Hydrogen in a lens-shaped cavity and an electric field

Hard paraboloids keep an electron to r + z < 2 and r − z < 4, with H = −½∇² − 1/r − 0.2z, in atomic units. Enclose E, the lowest level with L_z = 1, in the 3D continuum.

Bounds are rounded outwards (lower ones down, upper ones up), as are the least and greatest ratios before they are added. Gaps come from the printed numbers.

The cavity runs from z = −2 to 1, so the free atom gives E ≥ −0.125 − 0.2.

With ξ = r + z, η = r − z and ψ = (x + iy) f(ξ)g(η), r(H − ε)ψ/ψ = α(ξ) + β(η) − 1, where
  αf = −ξf″ − 2f′ + (−0.05ξ² − ½εξ)f,
  βg = −ηg″ − 2g′ + (0.05η² − ½εη)g.
For positive f and g that vanish at the wall, min α + min β ≥ 1 proves E ≥ ε, and max α + max β ≤ 1 proves E ≤ ε, since (H − ε)ψ/ψ then has one sign (Barta). Put ξ = 2t in f and η = 4t in g, with derivatives in t from now on. When a quotient's numerator and denominator are expanded in t^j(1 − t)^(n − j), it is a weighted mean of the ratios of their coefficients.

At ε = 1.65:
  αf = −½t f″ − f′ − (1.65t + 0.2t²)f, and a finite α needs f″(1) = −2f′(1),
  f = (1 − t)(14 − 3t − 4t² + t³) = 14 − 17t − t² + 5t³ − t⁴,
  α = (17 − 3.1t − 7.85t² + 7.2t³ − 0.85t⁴ − 0.2t⁵)/(14 − 3t − 4t² + t³),
  with ratios 17/14 ≈ 1.2143, 81.9/67 ≈ 1.2224, 149.75/124 ≈ 1.2077, 135.05/111 ≈ 1.2167, 62.6/48 ≈ 1.3042, 12.2/8 ≈ 1.5250.
  βg = −0.25t g″ − 0.5g′ − (3.3t − 0.8t²)g, and a finite β needs g″(1) = −2g′(1),
  g = (1 − t)(12 + 16t − 8t² − 17t³ + 12t⁴ − 2t⁵) = 12 + 4t − 24t² − 9t³ + 29t⁴ − 14t⁵ + 2t⁶,
  β = (−2 − 5.6t + 17.8t² − 44.8t³ + 70.7t⁴ − 53.2t⁵ + 16.2t⁶ − 1.6t⁷)/(12 + 16t − 8t² − 17t³ + 12t⁴ − 2t⁵),
  with ratios −2/12 ≈ −0.1667, −19.6/100 ≈ −0.1960, −57.8/340 ≈ −0.1700, −109.8/603 ≈ −0.1821, −112.5/604 ≈ −0.1863, −57.9/344 ≈ −0.1683, −15.9/104 ≈ −0.1529, −2.5/13 ≈ −0.1923.
Since 1.207 − 0.196 > 1, E ≥ 1.65.

At ε = 1.74:
  αf = −½t f″ − f′ − (1.74t + 0.2t²)f,
  f = (1 − t)(33 − 5t − 13t² + 4t³) = 33 − 38t − 8t² + 17t³ − 4t⁴,
  α = (38 + 4.58t − 37.9t² + 23.62t³ − 4.36t⁴ − 0.8t⁵)/(33 − 5t − 13t² + 4t³),
  with ratios 38/33 ≈ 1.1515, 194.58/160 ≈ 1.2161, 360.42/297 ≈ 1.2135, 317.4/265 ≈ 1.1977, 137.5/114 ≈ 1.2061, 23.14/19 ≈ 1.2179.
  βg = −0.25t g″ − 0.5g′ − (3.48t − 0.8t²)g,
  g = (1 − t)(6 + 9t − 3t² − 11t³ + 7t⁴ − t⁵) = 6 + 3t − 12t² − 8t³ + 18t⁴ − 8t⁵ + t⁶,
  β = (−1.5 − 4.38t + 13.98t² − 31.86t³ + 46.38t⁴ − 33.16t⁵ + 9.08t⁶ − 0.8t⁷)/(6 + 9t − 3t² − 11t³ + 7t⁴ − t⁵),
  with ratios −1.5/6 ≈ −0.2500, −14.88/51 ≈ −0.2918, −43.8/177 ≈ −0.2475, −80.16/319 ≈ −0.2513, −81.36/323 ≈ −0.2519, −42.58/185 ≈ −0.2302, −12.42/56 ≈ −0.2218, −2.26/7 ≈ −0.3229.
Since 1.218 − 0.221 < 1, E ≤ 1.74.

Polynomials fitted to flatten α and β do better, and are checked exactly. Numerical solutions guide the fits and each ε. The ranges are taken at ε ≈ E, and gaps are relative to the rise 1.82 above the free level. Degree 2 gave no enclosure.
degree | range of α | range of β | lower | upper | relative gap | seconds
3 | 0.32 | 0.62 | 1.51 | 2.31 | 0.44 | 0.1
4 | 0.018 | 0.17 | 1.60 | 1.78 | 0.099 | 0.1
6 | 2.2e-4 | 0.0047 | 1.6921 | 1.6964 | 0.0024 | 0.1
8 | 1.3e-6 | 4.5e-5 | 1.694195 | 1.694235 | 2.2e-5 | 0.2
11 | 1.8e-11 | 1.1e-7 | 1.694215085 | 1.694215180 | 5.2e-8 | 0.2
α and β approach the separation constants 1.215 and −0.215 (uncertified).

Varying the coefficient of z:
coefficient of z | lower | upper
0.2 | 1.45668 | 1.45669
0 | 1.57830 | 1.57831
−0.2 | 1.69421 | 1.69422
−0.4 | 1.80432 | 1.80433
E is concave in that coefficient, so at −0.2 the chords give −0.580 ≤ ⟨z⟩ ≤ −0.550.